Bounds along a uniform stretch of BeHe₂⁶⁺ (line)

Two electrons move in the continuum around fixed nuclei: Be, He(1) and He(2) lie on a line in that order, with spacing R. In atomic units Ĥ = h₁ + h₂ + 1/r₁₂ + 16/R, with h = −∇²/2 − 4/r_Be − 2/r_He(1) − 2/r_He(2), and the last term of Ĥ is the Coulomb energy among the centres. A third electron is also added, with its own h and repulsions. The point group is C∞v, of whose rotations about the z axis only multiples of 45° are used to sort the states. Enclose the lowest singlet, triplet, doublet and quartet at R = 0.6, 1 and 1.5, and the two-electron levels between those sizes.

Bounds are rounded outwards (lower ones down, upper ones up), with a²L rounded down and the tangents' coefficients up. Gaps come from the printed numbers.

Certified lower bounds on the lowest few levels of h are:

R | 1σ | 2σ | 3σ | 1π
0.6 | −13.388 | −8.920 | −5.156 | −5.735
1 | −11.089 | −7.371 | −5.207 | −4.719
1.5 | −10.028 | −5.966 | −4.609 | −3.953

The electrons' repulsion is positive, so filling those levels gives a lower bound, called bare. Bazley's bound restores part of the repulsion, by the Cauchy–Schwarz inequality 1/r₁₂ ≥ (Q r₁₂ Q)⁻¹ on a set Q of orbital pairs. Correlated Gaussians give the upper bound. If that lies below Bazley's bound ρ on the next level of the same symmetry (or a later one, if several are treated together), their residual, weighted by the inverse kinetic energy, gives a third lower bound (Temple and Lehmann). The lowest singlet has no node and so is totally symmetric, while for other spins the lower bounds are taken over every symmetry and Gaussians are tried in the likeliest. The leading configurations' weights are uncertified. These first tables omit the Coulomb energy among the centres, and give in brackets the gap to the upper bound as a share of the trial function's mean electron repulsion W.

R | lowest singlet found | W | bare | Bazley | ρ | best enclosure
0.6 | ¹Σ⁺ (1σ)² 98% | 2.088 | −26.776 | −24.707 (9.2%) | −20.786 | [−24.5158794, −24.5158310] (0.0023%)
1 | ¹Σ⁺ (1σ)² 96% | 2.060 | −22.178 | −20.122 (9.9%) | −17.439 | [−19.9172453, −19.9172152] (0.0015%)
1.5 | ¹Σ⁺ (1σ)² 97% | 2.160 | −20.056 | −17.933 (11%) | −15.287 | [−17.7022340, −17.7021764] (0.0027%)

R | lowest triplet found | W | bare | Bazley | ρ | best enclosure
0.6 | ³Σ⁺ 1σ 2σ over 99% | 1.098 | −22.308 | −21.202 (3.3%) | −17.592 | [−21.166014, −21.165903] (0.010%)
1 | ³Σ⁺ 1σ 2σ 98% | 0.824 | −18.460 | −17.611 (3.3%) | −15.61 | [−17.583789, −17.583643] (0.018%)
1.5 | ³Σ⁺ 1σ 2σ 98% | 0.639 | −15.994 | −15.331 (4.8%) | −14.2 | [−15.300853, −15.300636] (0.034%)

R | lowest doublet found | W | bare | Bazley | ρ | best enclosure
0.6 | ²Σ⁺ | 4.440 | −35.696 | −31.243 (6.5%) | −27.955 | [−30.9712, −30.9544] (0.38%)
1 | ²Σ⁺ | 3.709 | −29.549 | −25.760 (6.8%) | −23.894 | [−25.5238, −25.5064] (0.47%)
1.5 | ²Σ⁺ | 3.353 | −26.022 | −22.604 (7.6%) | −21.655 | [−22.3691, −22.3503] (0.56%)

R | lowest quartet found | W | bare | Bazley | ρ | best enclosure
0.6 | ⁴Π | 2.974 | −28.043 | −24.968 (2.6%) | −23.361 | [−24.968, −24.891] (2.6%)
1 | ⁴Σ⁺ | 2.303 | −23.667 | −21.347 (2.9%) | −20.227 | [−21.3148, −21.2792] (1.5%)
1.5 | ⁴Σ⁺ | 1.684 | −20.603 | −18.889 (3.0%) | −17.597 | [−18.8545, −18.8390] (0.92%)

The other symmetries are above −24.576 at R = 0.6 and above −20.706 at 1, so ⁴Π and ⁴Σ⁺ cross between those sizes.

R | triplet − singlet with Bazley's bounds | with the best
0.6 | [3.3138310, 3.541097] | [3.3498170, 3.3499764]
1 | [2.3062152, 2.538357] | [2.3334262, 2.3336023]
1.5 | [2.3711764, 2.632364] | [2.4013234, 2.4015980]

Scaling lengths by R turns R²Ĥ into a kinetic energy plus R times a fixed potential, so for the total energy R²E is concave. At each size a, adding the centres' unrounded energy gives totals L ≤ E ≤ U. Chords of a²L bound R²E from below, and the trial function, of kinetic energy T, gives the tangent a²T + a(U − T)R from above. U is raised by 0.0001, which covers the rounding of T for R ≥ a/2.

a | singlet [L, U] | T | a²L | tangent | halfway to the next size
0.6 | [2.1507, 2.1510] | 13.4919 | 0.7742 | 4.8571 − 6.8045R | E(0.8) ∈ [−2.5, −0.9]
1 | [−3.9173, −3.9171] | 13.0032 | −3.9173 | 13.0032 − 16.9203R | E(1.25) ∈ [−6.4, −5.2]
1.5 | [−7.0356, −7.0354] | 13.4807 | −15.8301 | 30.3316 − 30.7741R | —

a | triplet [L, U] | T | a²L | tangent | halfway to the next size
0.6 | [5.5006, 5.5009] | 13.6482 | 1.9802 | 4.9134 − 4.8883R | E(0.8) ∈ [0.3, 1.6]
1 | [−1.5838, −1.5835] | 11.2744 | −1.5838 | 11.2744 − 12.8579R | E(1.25) ∈ [−3.85, −3.07]
1.5 | [−4.6342, −4.6338] | 10.3565 | −10.4270 | 23.3022 − 22.4854R | —